The terms of spin 0 of f¹⁰ with a reversed quadrupole force: a test of Hund's first rule by pair counting

Ten electrons occupy the 14 states of one l = 3 shell, without spin–orbit coupling. They interact with the Slater–Condon parameters F₂ = −10, F₄ = 9 and F₆ = 1 (F₂ = F²/225, F₄ = F⁴/1089, F₆ = F⁶/7361.64, and F⁰ is dropped). Bound E, the lowest of the 20 terms of spin 0, and compare it with the term that Hund's rules pick.

After allowing for any numerical error, bounds are rounded outwards (lower ones down, upper ones up). Gaps and percentages come from the printed numbers.

H = Σ V_λ n_λ, where n_λ counts the pairs of orbital angular momentum λ, and the V_λ for λ = 0, 1, … are
¹S: 60 F₂ + 198 F₄ + 1716 F₆ = 2898
³P: 45 F₂ + 33 F₄ − 1287 F₆ = −1440
¹D: 19 F₂ − 99 F₄ + 715 F₆ = −366
³F: −10 F₂ − 33 F₄ − 286 F₆ = −483
¹G: −30 F₂ + 97 F₄ + 78 F₆ = 1251
³H: −25 F₂ − 51 F₄ − 13 F₆ = −222
¹I: 25 F₂ + 9 F₄ + F₆ = −168
Hund's term ⁵I occurs once and contains the determinant with m = 3, …, −3 up and m = 3, 2, 1 down. That has n₀ = 3/7, n₁ = 30/7, n₂ = 15/7, n₃ = 32/3, n₄ = 27/7, n₅ = 379/21 and n₆ = 39/7, so E(⁵I) = −10983. Likewise m = 3, 2, 1, 0, −1 up and m = 3, 2, 1, 0, −1 down is a ¹N state with n₀ = 3/7, n₁ = 27/7, n₂ = 15/7, n₃ = 9, n₄ = 332/77, n₅ = 120/7 and n₆ = 625/77, so E ≤ −9219.

Minimizing ⟨H⟩ over mean n_λ ≥ 0, under conditions that every state obeys, bounds E from below. Of the 45 pairs, spin 0 makes Y = n₁ + n₃ + n₅ = S(S + 1)/2 + 3·10·8/8 = 30 triplets. So E ≥ −48690, at n₁ = 30 and n₂ = 15. The squares of the charge and spin multipoles of rank k ≤ 6 can't be negative: G_k = 10 + 2 Σ R_k n_λ ≥ 0 and G′_k = 30 + 2 (Σ_(λ odd) − 3 Σ_(λ even)) R_k n_λ ≥ 0, with the 6j symbol R_k = 7(−1)^λ{3 3 λ; 3 3 k}. The four holes form pairs too. In a channel of w = 2λ + 1 (singlet) or 3(2λ + 1) (triplet) states, reordering the operators counts h_λ = n_λ + w(1 − 2·10/14) ≥ 0 of them, so n₀ ≥ 3/7, n₁ ≥ 27/7, n₂ ≥ 15/7, n₃ ≥ 9, n₄ ≥ 27/7, n₅ ≥ 99/7 and n₆ ≥ 39/7. With v particles unpaired (the seniority), the quasi-spin Casimir gives n₀ = (10 − v)(6 − v)/28. The levels divide into 1 with v = 0, 3 with v = 2 and 16 with v = 4, so n₀ ≤ 15/7.

Each step imposes the violated condition that raises the bound most. Only the closest runners-up are named, and bounds come from the unrounded minima.
1. G₆ = 10 + (1716 n₀ − 1287 n₁ + 715 n₂ − 286 n₃ + 78 n₄ − 13 n₅ + n₆)/858 is −22.5 there. Imposing G₆ ≥ 0 gives E ≥ −30234, at n₁ = 75/7, n₂ = 15 and n₃ = 135/7. In its place, n₅ ≥ 99/7 would give −31464, G′₆ (which was −53) would give −33373 and G₁ (which was −68) would give −33975.
2. Imposing n₄ ≥ 27/7 gives E ≥ −21648, at n₁ = 636/77, n₂ = 78/7, n₃ ≈ 21.74 and n₄ = 27/7. In its place, G′₆ (which was −30) would give −22297, G₁ (which was −51) would give −23663 and G₄ (which was −7.9) would give −25290.
3. Imposing n₆ ≥ 39/7 gives E ≥ −16742, at n₁ = 30/7, n₂ = 39/7, n₃ = 180/7, n₄ = 27/7 and n₆ = 39/7. In its place, G′₆ (which was −19) would give −16742.
4. Imposing n₀ ≥ 3/7 gives E ≥ −15753, at n₀ = 3/7, n₁ = 33/7, n₂ = 36/7, n₃ = 177/7, n₄ = 27/7 and n₆ = 39/7. In its place, n₅ ≥ 99/7 would give no gain.
5. G′₆ = 30 − (5148 n₀ + 1287 n₁ + 2145 n₂ + 286 n₃ + 234 n₄ + 13 n₅ + 3 n₆)/858 is −2 there. Imposing G′₆ ≥ 0 gives E ≥ −15224, at n₀ = 3/7, n₁ = 30/7, n₂ ≈ 4.54, n₃ = 180/7, n₄ = 27/7 and n₆ ≈ 6.17. In its place, G₁ (which was −25) would give −15724.
6. Imposing n₅ ≥ 99/7 gains nothing, but moves the minimum to n₀ = 3/7, n₁ = 57/7, n₂ ≈ 4.54, n₃ = 54/7, n₄ = 27/7, n₅ = 99/7 and n₆ ≈ 6.17.
7. Imposing n₃ ≥ 9 gives E ≥ −14112, at n₀ = 3/7, n₁ = 48/7, n₂ = 36/7, n₃ = 9, n₄ = 27/7, n₅ = 99/7 and n₆ = 39/7. In its place, G₃ (which was −0.57) would give −14977.
8. G₁ = 10 − (12 n₀ + 11 n₁ + 9 n₂ + 6 n₃ + 2 n₄ − 3 n₅ − 9 n₆)/6 is −6 there. Imposing G₁ ≥ 0 gives E ≥ −13716, at n₀ = 3/7, n₁ = 48/7, n₂ = 22/7, n₃ = 9, n₄ = 27/7, n₅ = 99/7 and n₆ = 53/7.
Now all 20 hold. The linear program's multipliers give a certificate, in which no term after the first is negative in this sector. Using Σ n_λ = 45,
H = −13716 + 1540 h₄ + 3297 h₀ + 1064 h₅ + 902 h₃ + 66 G₁ − 1052 (Y − 30) ≥ −13716.

The best S = 0 vector in 47 determinants, with n_λ ≈ 0.50, 6.53, 3.19, 9.04, 4.03, 14.43, 7.28, gives E ≤ −12882. Its excess of 834 over −13716 comes from the certificate's terms (multiplier times value in the unrounded state), led by 1064·0.288 for h₅ (37%), 1540·0.174 for h₄ (32%), 3297·0.0677 for h₀ (27%) and 902·0.0395 for h₃ (4%). The linear program (2 ms) leaves a gap of 44% of 1899, that vector's distance to ⁵I. For O cubic in the fermion operators, O†O + OO† ≥ 0 has no three-body part. These T1 and T2 conditions (0.1 s) raise the bound to −13386 (gap 27%).
So −2403 ≤ E − E(⁵I) ≤ −1899, with the lower bound from the run with T1 and T2, whose own certificate isn't printed. The trial state proves that ⁵I isn't the ground term.

Lower and upper bounds on the lowest term of each spin, measured from ⁵I:
S | how many | linear program | + T1, T2 | at most
2 | 5 | −2175 | −1910 | −1565
1 | 22 | −2742 | −2270 | −1275
0 | 20 | −2733 | −2403 | −1899
These bounds leave S = 2, 1 or 0 open for the ground state.